Squares of differential operators for a quartic dispersion

(a) On the line, with p = −i d/dx, let H = p⁴ + 2p² + 6x⁴. Enclose E₀, the infimum of ⟨H⟩.
(b) As in (a), with H = p⁴ + 6p² + 6x⁴.

Bounds are rounded outwards (lower ones down, upper ones up). Gaps and percentages come from the rounded numbers as printed.

(a) H is real, so take ψ real. Products are reduced by parts: ∫fψψ′ = −½∫f′ψ², ∫fψ′ψ″ = −½∫f′ψ′² and ∫fψψ″ = ∫(½f″ψ² − fψ′²).

The squares
  ‖ψ″ + (1/2)ψ‖² = ⟨p⁴ − p² + 1/4⟩
  6‖x²ψ − (5/12)ψ‖² = ⟨6x⁴ − 5x² + 25/24⟩
  3‖ψ′ + (5/4)xψ‖² = ⟨3p² + (75/16)x² − 15/4⟩
  (5/16)‖xψ‖² = ⟨(5/16)x²⟩
add up to ⟨H − 59/24⟩, so E₀ ≥ 59/24 > 2.45.

Mixing xψ′ into the squares does better:
  ‖ψ″ + (39/16)x²ψ + (35/16)xψ′ + (15/16)ψ‖² = ⟨p⁴ − (23/256)px²p − (65/16)p² + (1521/256)x⁴ − (2925/256)x² + 237/64⟩
  (15/256)‖x²ψ + (11/15)xψ′ − (3/5)ψ‖² = ⟨(121/3840)px²p + (15/256)x⁴ − (51/256)x² + 3/64⟩
  (7/120)‖xψ′ + (9/14)ψ‖² = ⟨(7/120)px²p − 3/224⟩
  (97/16)‖ψ′ + (134/97)xψ‖² = ⟨(97/16)p² + (4489/388)x² − 67/8⟩
  (43/776)‖xψ‖² = ⟨(43/776)x²⟩
These add up to ⟨H − 1039/224⟩, so E₀ ≥ 1039/224 > 4.63.

The state e^(−3x²/4) has ⟨p⁴⟩ = 27/16, ⟨p²⟩ = 3/4 and ⟨x⁴⟩ = 1/3, so E₀ ≤ 27/16 + 3/2 + 2 = 83/16 < 5.19.

The state (1 + x²/2)e^(−x²) has ⟨p⁴⟩ = 105/83, ⟨p²⟩ = 55/83 and ⟨x⁴⟩ = 537/1328, so E₀ ≤ 105/83 + 110/83 + 1611/664 = 3331/664 < 5.02.

So 4.63 ≤ E₀ ≤ 5.02, a gap of 7.9% of the height above the least value of H's Weyl symbol (4.92). Numerically (uncertified) E₀ ≈ 4.923. On the same scale the lower bounds 2.45 and 4.63 miss it by 50% and 6.0%, and the upper bounds 5.19 and 5.02 by 5.4% and 2.0%.

(b) The squares
  ‖ψ″ + (1/2)ψ‖² = ⟨p⁴ − p² + 1/4⟩
  6‖x²ψ − (7/12)ψ‖² = ⟨6x⁴ − 7x² + 49/24⟩
  7‖ψ′ + xψ‖² = ⟨7p² + 7x² − 7⟩
add up to ⟨H − 113/24⟩, so E₀ ≥ 113/24 > 4.70.

Mixing xψ′ into the squares does better:
  ‖ψ″ + (61/25)x²ψ + (11/5)xψ′ + (16/25)ψ‖² = ⟨p⁴ − (1/25)px²p − (87/25)p² + (3721/625)x⁴ − (8113/625)x² + 2426/625⟩
  (29/625)‖x²ψ + (20/29)xψ′ − (1/29)ψ‖² = ⟨(16/725)px²p + (29/625)x⁴ − (62/625)x² + 21/18125⟩
  (13/725)‖xψ′ − (5/13)ψ‖² = ⟨(13/725)px²p + 18/1885⟩
  (237/25)‖ψ′ + (278/237)xψ‖² = ⟨(237/25)p² + (77284/5925)x² − 278/25⟩
  (43/1185)‖xψ‖² = ⟨(43/1185)x²⟩
These add up to ⟨H − 2349/325⟩, so E₀ ≥ 2349/325 > 7.22.

The state e^(−2x²/3) has ⟨p⁴⟩ = 4/3, ⟨p²⟩ = 2/3 and ⟨x⁴⟩ = 27/64, so E₀ ≤ 4/3 + 4 + 81/32 = 755/96 < 7.87.

The state (1 + x²/2)e^(−x²) has ⟨p⁴⟩ = 105/83, ⟨p²⟩ = 55/83 and ⟨x⁴⟩ = 537/1328, so E₀ ≤ 105/83 + 330/83 + 1611/664 = 5091/664 < 7.67.

So 7.22 ≤ E₀ ≤ 7.67, a gap of 6.0% of the height above the least value of H's Weyl symbol (7.55). Numerically (uncertified) E₀ ≈ 7.549. On the same scale the lower bounds 4.70 and 7.22 miss it by 38% and 4.4%, and the upper bounds 7.87 and 7.67 by 4.3% and 1.6%.